The spinless Salpeter equation for a particle of mass 1 in the exponential well

In the continuum in three dimensions (ħ = c = 1), H = √(p² + 1) + V(r), with V = −1.6e^(−0.05r). Bound the lowest level E for ℓ = 0, 1 and 3. Gaps are relative to the binding energy below 1.

Bounds are rounded outwards (lower ones down, upper ones up). Gaps and other percentages come from the printed numbers.

Two local substitutes for the root give lower bounds. One is Herbst's inequality, which in the sector ℓ is |p| ≥ C/r with C = 2Γ(ℓ/2 + 1)²/Γ(ℓ/2 + ½)². It's applied after √(p² + 1) ≥ s|p| + √(1 − s²) for any s in [0, 1]. The other uses that the square root is operator monotone: for any φ(r), 1 + p² ≥ M = 1 + φ′ + (2ℓ + 2)φ/r − φ², so H ≥ V + √M if M ≥ 0. From above, the root lies below each tangent (1 + p² + μ²)/(2μ), which gives a Schrödinger operator, and Ritz's method can take it exactly in momentum space. All bounds are proved in interval arithmetic. Brackets show the gap to the best bound on the other side.

For ℓ = 0, where the binding energy is about 1.28 (uncertified):
- With C = 2/π and s = 0.35, V + 0.35C/r ≥ −1.339, with its minimum at r ≈ 1.7, and the mass adds about 0.937, so E ≥ −0.41 (9.9%).
- φ = 0.26r e^(−0.2r) gives M = 1 + 0.78e^(−0.2r) − 0.052r e^(−0.2r) − 0.0676r²e^(−0.4r) and E ≥ −0.301 (1.4%), tightest at r ≈ 2.9.
- φ = 0.046r e^(−0.2r) + r/(5 + r) gives M = 1 + 0.138e^(−0.2r) − 0.0092r e^(−0.2r) + 3/(5 + r) − 0.002116r²e^(−0.4r) − 0.092r²e^(−0.2r)/(5 + r) − r/(5 + r)² − r²/(5 + r)² and E ≥ −0.2885 (0.38%), tightest at r ≈ 2.8.
- The best φ solves a Klein–Gordon problem: a validated node count shows 1 + p² ≥ max(−0.28396 − V, 0)², so E ≥ −0.28396 (0.029%).
- The nonrelativistic tangent μ = 1 adds 1 to the level of p²/2 + V, at most −1.275107, so E ≤ −0.27510 (0.69%).
- The tangent μ = 1.1 adds about 1.0045455 to the level of p²/2.2 + V, at most −1.2846750, so E ≤ −0.28012 (0.30%).
- The radial function e^(−0.5r) has ⟨V⟩ = −12800/9261 ≈ −1.38214016 and ⟨p²⟩ = 0.25, so Jensen's inequality would put its kinetic term below 1.118034. Its momentum density, ∝ p²/(p² + 0.25)⁴, gives about 1.10868017, so E ≤ −0.27345 (0.82%).
- Polynomials of 4, 6 and 8 terms times e^(−r) give E ≤ −0.2835457, −0.2835906 and −0.2835909 (0.8 s).
So −0.28396 ≤ E ≤ −0.2835909, a gap of 0.029%. The last Ritz step gained under 0.1% of that.

For ℓ = 1, where the binding energy is about 1.16 (uncertified):
- With C = π/2 and s = 0.45, V + 0.45C/r ≥ −1.143, with its minimum at r ≈ 3.2, and the mass adds about 0.893, so E ≥ −0.250 (8.1%).
- φ = 0.209r e^(−0.1r) gives M = 1 + 1.045e^(−0.1r) − 0.0209r e^(−0.1r) − 0.043681r²e^(−0.2r) and E ≥ −0.171 (1.3%), tightest at r ≈ 0 and 6.4.
- φ = 0.35r e^(−0.1r) − 0.67r/√(25 + r²) gives M = 1 + 1.75e^(−0.1r) − 0.035r e^(−0.1r) − 0.1225r²e^(−0.2r) − 3.35/√(25 + r²) + 0.469r²e^(−0.1r)/√(25 + r²) − 0.4489r²/(25 + r²) + 0.67r²/(25 + r²)^(3/2) and E ≥ −0.1584 (0.22%), tightest at r ≈ 4.5.
- The best φ gives E ≥ −0.15610 (0.027%).
- The nonrelativistic tangent μ = 1 adds 1 to the level of p²/2 + V, at most −1.142575, so E ≤ −0.14257 (1.2%).
- The tangent μ = 1.14 adds about 1.008596 to the level of p²/2.28 + V, at most −1.160582, so E ≤ −0.15198 (0.36%).
- The radial function r e^(−0.58r) has ⟨V⟩ ≈ −1.295636 and ⟨p²⟩ = 0.3364, so Jensen's inequality would put its kinetic term below 1.156028. Its momentum density, ∝ p⁴/(p² + 0.3364)⁶, gives about 1.147814, so E ≤ −0.14782 (0.71%).
- Polynomials of 4, 6 and 8 terms times r e^(−1.2r) give E ≤ −0.1556855, −0.1557917 and −0.1557918 (1.2 s).
So −0.15610 ≤ E ≤ −0.1557918, a gap of 0.027%. The last Ritz step gained under 0.1% of that.

For ℓ = 3, where the binding energy is about 0.959 (uncertified):
- With C = 9π/8 and s = 0.54, V + 0.54C/r ≥ −0.8685, with its minimum at r ≈ 5.6, and the mass adds about 0.8417, so E ≥ −0.027 (7.1%).
- φ = 0.19r e^(−0.1r) gives M = 1 + 1.71e^(−0.1r) − 0.019r e^(−0.1r) − 0.0361r²e^(−0.2r) and E ≥ 0.0324 (0.88%), tightest at r ≈ 6.5.
- φ = 0.12r e^(−0.1r) + 0.662r/(10 + r) gives M = 1 + 1.08e^(−0.1r) − 0.012r e^(−0.1r) − 0.0144r²e^(−0.2r) + 5.958/(10 + r) − 0.15888r²e^(−0.1r)/(10 + r) − 0.662r/(10 + r)² − 0.438244r²/(10 + r)² and E ≥ 0.0357 (0.54%), tightest at r ≈ 0 and 7.2.
- The best φ gives E ≥ 0.04065 (0.023%).
- The nonrelativistic tangent μ = 1 adds 1 to the level of p²/2 + V, at most −0.937298, so E ≤ 0.06271 (2.3%).
- The tangent μ = 1.2 adds about 1.016667 to the level of p²/2.4 + V, at most −0.971860, so E ≤ 0.04481 (0.43%).
- The radial function r³ e^(−0.69r) has ⟨V⟩ ≈ −1.161468 and ⟨p²⟩ = 0.4761, so Jensen's inequality would put its kinetic term below 1.214949. Its momentum density, ∝ p⁸/(p² + 0.4761)¹⁰, gives about 1.207625, so E ≤ 0.04616 (0.57%).
- Polynomials of 4, 6 and 8 terms times r³ e^(−r) give E ≤ 0.0409246, 0.0408732 and 0.0408729 (0.9 s).
So 0.04065 ≤ E ≤ 0.0408729, a gap of 0.023%. The last Ritz step gained 0.13% of that.

The step from ℓ = 0 to ℓ = 1 is therefore between 0.12749 and 0.12817.